Order of two Bloch levels at X in a tetragonal lattice with space group P4/mmm

A particle in the infinite continuum has H = −∇² + V, with

V = −0.05 C₁ − 0.1 C₂ − 0.05 C₃
C₁ = cos x + cos y
C₂ = cos 2z
C₃ = cos x cos z + cos y cos z

The coordinates are the phases bᵢ·r of the cell's reciprocal basis, so ∇² = ∂x² + ∂y² + 0.25∂z², with energies in units of ħ²b₁²/2m. Reciprocal vectors G = (h, j, l) have integer entries, and |G|² = h² + j² + 0.25l².

At Bloch vector k = (1/2, 0, 0), sector A is even under (x, y, z) → (−x, y, z), (x, −y, z) and (x, −y, −z). Sector B is even under (x, −y, z) and (x, y, −z), and odd under (−x, y, z). Bound their lowest levels, E_A and E_B, and Δ = E_B − E_A.

Bounds are rounded outwards (lower ones down, upper ones up). Percentages, and bounds on Δ for this V, come from the printed numbers.

Term by term, V ≥ v = −(0.05×2 + 0.1×1 + 0.05×2) = −0.3.

Sector A has symmetrized waves of kinetic energy 0.25, 0.5, 1.25, …, of which 13 are needed.

function | kinetic energy t | mean square
f₁ = cos(x/2) | 0.25 | 1/2
f₂ = cos(x/2) cos z | 0.5 | 1/4
f₃ = cos(x/2) cos y | 1.25 | 1/4
f₄ = cos(x/2) cos 2z | 1.25 | 1/4
f₅ = cos(x/2) cos y cos z | 1.5 | 1/8
f₆ = cos(3x/2) | 2.25 | 1/2
f₇ = cos(x/2) cos y cos 2z | 2.25 | 1/8
f₈ = cos(3x/2) cos z | 2.5 | 1/4
f₉ = cos(x/2) cos 3z | 2.5 | 1/4
f₁₀ = cos(3x/2) cos 2z | 3.25 | 1/4
f₁₁ = cos(x/2) cos y cos 3z | 3.5 | 1/8
f₁₂ = cos(x/2) cos 4z | 4.25 | 1/4
f₁₃ = cos(3x/2) cos 3z | 4.5 | 1/4

C₁f₁ = (1/2) f₁ + f₃ + (1/2) f₆
C₂f₁ = f₄
C₃f₁ = (1/2) f₂ + f₅ + (1/2) f₈
Vf₁ = −0.025 f₁ − 0.025 f₂ − 0.05 f₃ − 0.1 f₄ − 0.05 f₅ − 0.025 f₆ − 0.025 f₈
C₁f₄ = (1/2) f₄ + f₇ + (1/2) f₁₀
C₂f₄ = (1/2) f₁ + (1/2) f₁₂
C₃f₄ = (1/4) f₂ + (1/2) f₅ + (1/4) f₈ + (1/4) f₉ + (1/2) f₁₁ + (1/4) f₁₃
Vf₄ = −0.05 f₁ − 0.0125 f₂ − 0.025 f₄ − 0.025 f₅ − 0.05 f₇ − 0.0125 f₈ − 0.0125 f₉ − 0.025 f₁₀ − 0.025 f₁₁ − 0.05 f₁₂ − 0.0125 f₁₃

So f₁ has energy θ = 0.25 − 0.025 = 0.225, and squared couplings (after normalization) w₂ = 0.025²/2 = 0.0003125, w₃ = 0.05²/2 = 0.00125, w₄ = 0.1²/2 = 0.005, w₅ = 0.05²/4 = 0.000625, w₆ = 0.025² = 0.000625 and w₈ = 0.025²/2 = 0.0003125. Orthogonal to f₁ and f₄, H ≥ t + v ≥ 0.5 − 0.3 = 0.2. So E = 0.188 is a lower bound if the Schur complement of H − E on f₁ and f₄ is nonnegative. Each other function lowers that by at most the product of its couplings over t + v − E, which leaves 1/2 × [[a, b], [b, c]], with
a = 0.037 − 0.0003125/0.012 − 0.00125/0.762 − 0.000625/1.012 − 0.000625/1.762 − 0.0003125/2.012 ≥ 0.00819
c = 0.5185 − (1/12800)/0.012 − (1/6400)/1.012 − 0.000625/1.762 − (1/6400)/2.012 − 0.0003125/2.762 − (1/6400)/3.012 − 0.00125/3.762 − (1/12800)/4.012 ≥ 0.51088
|b| = |−0.05 − (1/6400)/0.012 − 0.0003125/1.012 − (1/6400)/2.012| ≤ 0.06341
As a > 0 and ac ≥ b², E_A ≥ 0.188. From above, f₁ + u f₄ has energy (0.225 − 0.1 u + 0.6125 u²)/(1 + 0.5 u²), and u = 0.1 gives E_A ≤ 0.2201.

Sector B starts at t = 0.25, 0.5, 1.25, …, of which 13 are needed.

function | t | mean square
g₁ = sin(x/2) | 0.25 | 1/2
g₂ = sin(x/2) cos z | 0.5 | 1/4
g₃ = sin(x/2) cos y | 1.25 | 1/4
g₄ = sin(x/2) cos 2z | 1.25 | 1/4
g₅ = sin(x/2) cos y cos z | 1.5 | 1/8
g₆ = sin(3x/2) | 2.25 | 1/2
g₇ = sin(x/2) cos y cos 2z | 2.25 | 1/8
g₈ = sin(3x/2) cos z | 2.5 | 1/4
g₉ = sin(x/2) cos 3z | 2.5 | 1/4
g₁₀ = sin(3x/2) cos 2z | 3.25 | 1/4
g₁₁ = sin(x/2) cos y cos 3z | 3.5 | 1/8
g₁₂ = sin(x/2) cos 4z | 4.25 | 1/4
g₁₃ = sin(3x/2) cos 3z | 4.5 | 1/4

C₁g₁ = −(1/2) g₁ + g₃ + (1/2) g₆
C₂g₁ = g₄
C₃g₁ = −(1/2) g₂ + g₅ + (1/2) g₈
Vg₁ = 0.025 g₁ + 0.025 g₂ − 0.05 g₃ − 0.1 g₄ − 0.05 g₅ − 0.025 g₆ − 0.025 g₈
C₁g₄ = −(1/2) g₄ + g₇ + (1/2) g₁₀
C₂g₄ = (1/2) g₁ + (1/2) g₁₂
C₃g₄ = −(1/4) g₂ + (1/2) g₅ + (1/4) g₈ − (1/4) g₉ + (1/2) g₁₁ + (1/4) g₁₃
Vg₄ = −0.05 g₁ + 0.0125 g₂ + 0.025 g₄ − 0.025 g₅ − 0.05 g₇ − 0.0125 g₈ + 0.0125 g₉ − 0.025 g₁₀ − 0.025 g₁₁ − 0.05 g₁₂ − 0.0125 g₁₃

Here θ = 0.25 + 0.025 = 0.275, and w₂ = 0.025²/2 = 0.0003125, w₃ = 0.05²/2 = 0.00125, w₄ = 0.1²/2 = 0.005, w₅ = 0.05²/4 = 0.000625, w₆ = 0.025² = 0.000625 and w₈ = 0.025²/2 = 0.0003125. Keeping g₁ and g₄, with E = 0.1951 below 0.5 − 0.3:
a = 0.0799 − 0.0003125/0.0049 − 0.00125/0.7549 − 0.000625/1.0049 − 0.000625/1.7549 − 0.0003125/2.0049 ≥ 0.01333
c = 0.53995 − (1/12800)/0.0049 − (1/6400)/1.0049 − 0.000625/1.7549 − (1/6400)/2.0049 − 0.0003125/2.7549 − (1/6400)/3.0049 − 0.00125/3.7549 − (1/12800)/4.0049 ≥ 0.52289
|b| = |−0.05 − (1/6400)/0.0049 − 0.0003125/1.0049 − (1/6400)/2.0049| ≤ 0.08228
As a > 0 and ac ≥ b², E_B ≥ 0.1951. From above, g₁ + u g₄ has energy (0.275 − 0.1 u + 0.6375 u²)/(1 + 0.5 u²), and u = 0.1 gives E_B ≤ 0.2701.

So far −0.025 ≤ Δ ≤ 0.0821, which leaves the order open. Now let P project on a sector's n functions of least kinetic energy, listed above or not. Ritz's upper bound ignores the rest. Schur's lower bound keeps the couplings to them, but lowers V to −0.3 among them. Aronszajn's lowers W = V + 0.3 ≥ 0 to WP(PWP)⁻¹PW, and also bounds the second level, which Temple's inequality needs.

sector | n | Ritz (upper) | Schur | Aronszajn | Temple | (upper − best lower)/splitting | time
A | 1 | 0.225 | 0.188 | 0.189 | −4.176 | 71% | 6 ms
A | 4 | 0.2170 | 0.2153 | 0.2154 | 0.2065 | 3.1% | 9 ms
A | 9 | 0.215647 | 0.215630 | 0.215630 | 0.215400 | 0.033% | 8 ms
A | 20 | 0.21563190 | 0.21563179 | 0.21563179 | 0.21562911 | 0.00022% | 9 ms
B | 1 | 0.275 | 0.195 | 0.196 | no bound | 155% | 9 ms
B | 4 | 0.2673 | 0.2662 | 0.2662 | 0.2605 | 2.2% | 7 ms
B | 9 | 0.2664505 | 0.2664413 | 0.2664414 | 0.2663044 | 0.018% | 7 ms
B | 20 | 0.26644214 | 0.26644207 | 0.26644207 | 0.26644022 | 0.00014% | 10 ms

Hence 0.05081017 ≤ Δ ≤ 0.05081035, and A is lower. Among all the levels at this k (uncertified), E_A is band 1 and E_B is band 2.

First-order perturbation theory gives Δ = 0.05. Second order gives 0.225 − 0.0003125/0.25 − 0.00625/1 − 0.000625/1.25 − 0.000625/2 − 0.0003125/2.25 ≈ 0.21655 for A, which is provably too high, by about 1.8% of |Δ|. For B it gives 0.275 − 0.0003125/0.25 − 0.00625/1 − 0.000625/1.25 − 0.000625/2 − 0.0003125/2.25 ≈ 0.26655, which is provably too high, by about 0.21% of |Δ|.

By Hellmann–Feynman, ⟨C⟩ is a level's slope in that term's amplitude. The means in the converged states are uncertified, and the last column is proved.

term | mean in f₁ | in state A | in g₁ | in state B | Δ without the term
C₁ | 1/2 | 0.57 | −1/2 | −0.44 | [−0.000001, 0.000001]
C₂ | 0 | 0.11 | 0 | 0.10 | [0.0506, 0.0507]
C₃ | 0 | 0.11 | 0 | 0.08 | [0.0499, 0.0500]